# Bounds from the two-particle reduced Hamiltonian: one Se–F σ bond and two unpaired electrons of SeF⁺ at 1.68 Å

SeF⁺, with its nuclei 1.68 Å apart along z. We keep 4 electrons in 4 localized ROHF/def2-TZVP orbitals of the triplet, and freeze the other 38. Filled in the mean field: 1 = σ(Se–F). Half filled: 2 = px(Se), 3 = py(Se). Empty: 4 = σ*(Se–F).

H = Σ h_pq E_pq + ½ Σ (pq|rs) (E_pq E_rs − δ_qr E_ps), where E_pq = a†_p↑ a_q↑ + a†_p↓ a_q↓. It is defined by these rounded integrals, in units of 10 millihartree, with h_pq = h_qp and (pq|rs) = (qp|rs) = (rs|pq). Any others are zero.
h11 = −293, h22 = −186, h33 = −186, h44 = −181, h14 = 11
(11|11) = 87, (11|22) = 36, (11|33) = 36, (11|44) = 55, (22|22) = 46, (22|33) = 40, (22|44) = 37, (33|33) = 46, (33|44) = 37, (44|44) = 45
(12|12) = 1, (13|13) = 1, (14|14) = 14, (23|23) = 3, (24|24) = 2, (34|34) = 2
(11|14) = −18, (22|14) = 4, (33|14) = 4, (44|14) = −5
(12|24) = 1, (13|34) = 1

Proved bounds are rounded outwards, and the gaps between them come from the printed numbers. Means, estimates and other approximate numbers below are rounded one at a time, so a list of them can miss its exact total in the last digit, and one that shows as zero may just be small. The bounds and gains that are used to compare choices come from unrounded coefficients, so a proof with rounded ones can differ from them. Choices that are combined are tuned again together, so their gains do not simply add.

The aim is to bound the lowest energy E of 4 electrons from below, with a proof that diagonalizes only a two-particle matrix.

## A trial state

H is small enough to diagonalize numerically, so we use the ground state and its energy to choose a short trial state, allowing up to nine configurations and 36 determinants in all. For an upper bound, mix these configurations, where |2↑↑0⟩ means a†_1↑ a†_1↓ a†_2↑ a†_3↑ acting on the vacuum, and so on:
φ1 = |2↑↑0⟩
φ2 = |0↑↑2⟩
The determinant |2↑↑0⟩ has the energy −2·293 − 186 − 186 + 87 + 2·36 + 2·36 + 40 − 1 − 1 − 3 = −692. By the Slater–Condon rules, the lower triangle of ⟨φi|H + 692|φj⟩ is
φ1: 0
φ2: 14, 184
Take ψ = 50 φ1 − 4 φ2. Then ⟨ψ|H + 692|ψ⟩ = −2656 and ⟨ψ|ψ⟩ = 2516, so E ≤ −692 − 2656/2516 ≤ −693.05.

## Putting every pair in the lowest pair state

Each of N particles belongs to N − 1 pairs, so H is the sum over all pairs of M/(N − 1), where M = h(1) + h(2) + (N − 1) v(1, 2) is Coleman's reduced Hamiltonian for two particles, and v is the repulsion. If M's lowest eigenvalue is m, then M − m is a sum of projectors on pair states, each of which contributes the square of an operator that removes a pair. There are N(N − 1)/2 pairs, so E ≥ N m/2.

Write s12 for the singlet pair state of orbitals 1 and 2, t12 for their triplets, and so on. The diagonal of M is 2 h_pp + (N − 1)(pp|pp) for s_pp, and h_pp + h_qq + (N − 1)((pp|qq) ± (pq|pq)) for s_pq and t_pq. All eigenvalues below include the off-diagonal elements too, and were bounded in exact arithmetic.

With N = 4 electrons, the diagonal is
s11 −325, s12 −368, s13 −368, s14 −267, s22 −234, s23 −243, s24 −250, s33 −234, s34 −250, s44 −227
t12 −374, t13 −374, t14 −351, t23 −261, t24 −262, t34 −262
Its lowest singlet and triplet eigenvalues are at least −373.48 and −377.47, so E ≥ −2·377.47 = −754.94.

The same can be done with the 4 holes. The completely filled state has the energy −550. Holes repel each other as electrons do, and their one-particle matrix is minus the Fock matrix of that state, h′_pq = −h_pq − Σ_r (2 (pq|rr) − (pr|rq)):
h′11 = −32, h′22 = −80, h′33 = −80, h′44 = −104, h′14 = −2

With N = 4 holes, the diagonal is
s11 197, s12 −1, s13 −1, s14 71, s22 −22, s23 −31, s24 −67, s33 −22, s34 −67, s44 −73
t12 −7, t13 −7, t14 −13, t23 −49, t24 −79, t34 −79
Its lowest singlet and triplet eigenvalues are at least −81.53 and −79.68, so E ≥ −550 − 2·81.53 = −713.06.

Holes do better, so go on with holes. The bound is still about 20.0 below the upper bound.

## Limits on how the pairs can be distributed

From now on let s12 and t12 also stand for the mean numbers of hole pairs in those states, and n1 for the mean number of holes in orbital 1. Counting pairs gives 3 n1 = 2 s11 + Σ_q (s1q + t1q), over q ≠ 1. The bound lets all 6 pairs sit in one state, which fermions can't do. None of these quantities can be negative:
- 3 − Σ s, summed over all singlet states, which is half the excess of the total spin squared over its least value.
- 1 − n_p + s_pp, 2 − n_p − n_q + 2 s_pq and 6 − 3 n_p − 3 n_q + 2 t_pq, from squaring the operators that add a pair of holes (the D condition).
- n_p − 2 s_pp, n_p + s_pq − t_pq and 3 n_p − 3 s_pq − t_pq, from squaring the operators that flip a spin in p, or move a particle from p to q without or with a spin matrix (the G condition).
Subtracting any positive multiples of them from H only lowers it, and changes only the diagonal of M and a constant. Subtracting x s_pq or x t_pq lowers that element by 3x, and subtracting x n_p lowers each element by x for each of its particles in p.

Optimizing all 45 quantities together shows that they could raise the bound to about −696.72 (computed, not proved), and we look for a short proof that comes close to that. We add a few quantities at a time, and stop when the rest would close little of the gap to the upper bound.

## Round 1

The bound so far would be reached by about these numbers of pairs, after sharing out any under 0.1 among the rest:
s44 = 6
They imply n ≈ (0.00, 0.00, 0.00, 4.00), against (0.01, 1.00, 1.00, 1.99) in ψ. That puts more than two holes in orbital 4. By itself a quantity can help only if it is negative for these numbers, and it can be used most heavily if it is nearly zero in ψ. Each table has a selection of the quantities not yet subtracted. Of those that are clearly negative, it has up to seven that are most negative compared with their effect on M, and any with Σ s. Of those that are clearly positive, it has the one that is smallest in ψ. The last column is what each quantity would add alone, with the best multiples (computed, not proved).

| quantity | for these numbers | in ψ | gain |
| --- | --- | --- | --- |
| 3 − Σ s | −3.00 | 1.00 | 1.9 |
| 1 − n2 + s22 | 1.00 | 0.00 | 0.0 |
| n4 − 2 s44 | −8.00 | 0.00 | 2.9 |
| 2 − n1 − n4 + 2 s14 | −2.00 | 0.00 | 3.7 |
| 6 − 3 n1 − 3 n4 + 2 t14 | −6.00 | 0.00 | 3.7 |
| 2 − n2 − n4 + 2 s24 | −2.00 | 0.01 | 3.7 |
| 6 − 3 n2 − 3 n4 + 2 t24 | −6.00 | 0.02 | 1.8 |
| 6 − 3 n3 − 3 n4 + 2 t34 | −6.00 | 0.02 | 1.8 |

Optimizing these together, and leaving out those that add little, leads us to subtract
0.9(6 − 3 n1 − 3 n4 + 2 t14)

This leaves the constant 5.4 to pay, and the diagonal of M becomes
s11 202.4, s12 1.7, s13 1.7, s14 76.4, s22 −22, s23 −31, s24 −64.3, s33 −22, s34 −64.3, s44 −67.6
t12 −4.3, t13 −4.3, t14 −13, t23 −49, t24 −76.3, t34 −76.3
Its lowest singlet and triplet eigenvalues are at least −76.22 and −76.98, so E ≥ −550 − 2·76.98 − 5.4 = −709.36.

## Round 2

The bound so far would be reached by about these numbers of pairs, after sharing out any under 0.1 among the rest:
t24 = 3, t34 = 3
They imply n ≈ (0.00, 1.00, 1.00, 2.00).

| quantity | for these numbers | in ψ | gain |
| --- | --- | --- | --- |
| 1 − n4 + s44 | −1.00 | 0.01 | 9.3 |
| n4 − 2 s44 | 2.00 | 0.00 | 0.0 |
| 2 − n2 − n4 + 2 s24 | −1.00 | 0.01 | 0.0 |
| n2 + s24 − t24 | −2.00 | 0.01 | 0.0 |
| n4 + s24 − t24 | −1.00 | 0.99 | 0.0 |
| 2 − n3 − n4 + 2 s34 | −1.00 | 0.01 | 0.0 |
| n3 + s34 − t34 | −2.00 | 0.01 | 0.0 |
| n4 + s34 − t34 | −1.00 | 0.99 | 0.0 |

Optimizing these together with the ones subtracted earlier, and leaving out those that add little, leads us to subtract, in all,
6(1 − n4 + s44) + 6(6 − 3 n1 − 3 n4 + 2 t14) + 1.7(n2 + s24 − t24) + 1.7(n3 + s34 − t34)

This leaves the constant 42 to pay, and the diagonal of M becomes
s11 233, s12 15.3, s13 15.3, s14 113, s22 −25.4, s23 −34.4, s24 −49.8, s33 −25.4, s34 −49.8, s44 −43
t12 9.3, t13 9.3, t14 −7, t23 −52.4, t24 −51.6, t34 −51.6
Its lowest singlet and triplet eigenvalues are at least −52.3 and −52.4, so E ≥ −550 − 2·52.4 − 42 = −696.8.

## Where the slack is

As we saw, all the quantities together give about −696.72. They only change the diagonal of M. The full D, Q and G conditions, whose squares also mix different orbitals, would give about −693.19 with the same limit on the spin (both computed, not proved).

The lower bound is at most 3.75 below the upper bound. Evaluating each nonnegative part in ψ shows where that slack lies.

| part | slack |
| --- | --- |
| 6(1 − n4 + s44) | 0.04 |
| 6(6 − 3 n1 − 3 n4 + 2 t14) | 0.00 |
| 1.7(n2 + s24 − t24) | 0.01 |
| 1.7(n3 + s34 − t34) | 0.01 |
| the pairs above the lowest eigenvalue of M | 3.68 |
| rounding of the total and of the rows above | 0.01 |

## Result

So −696.80 ≤ E ≤ −693.05 is proved for this Hamiltonian. The window is 3.75 wide (about 38 millihartree). Diagonalizing in floating point gives E ≈ −693.15, which isn't part of the proof.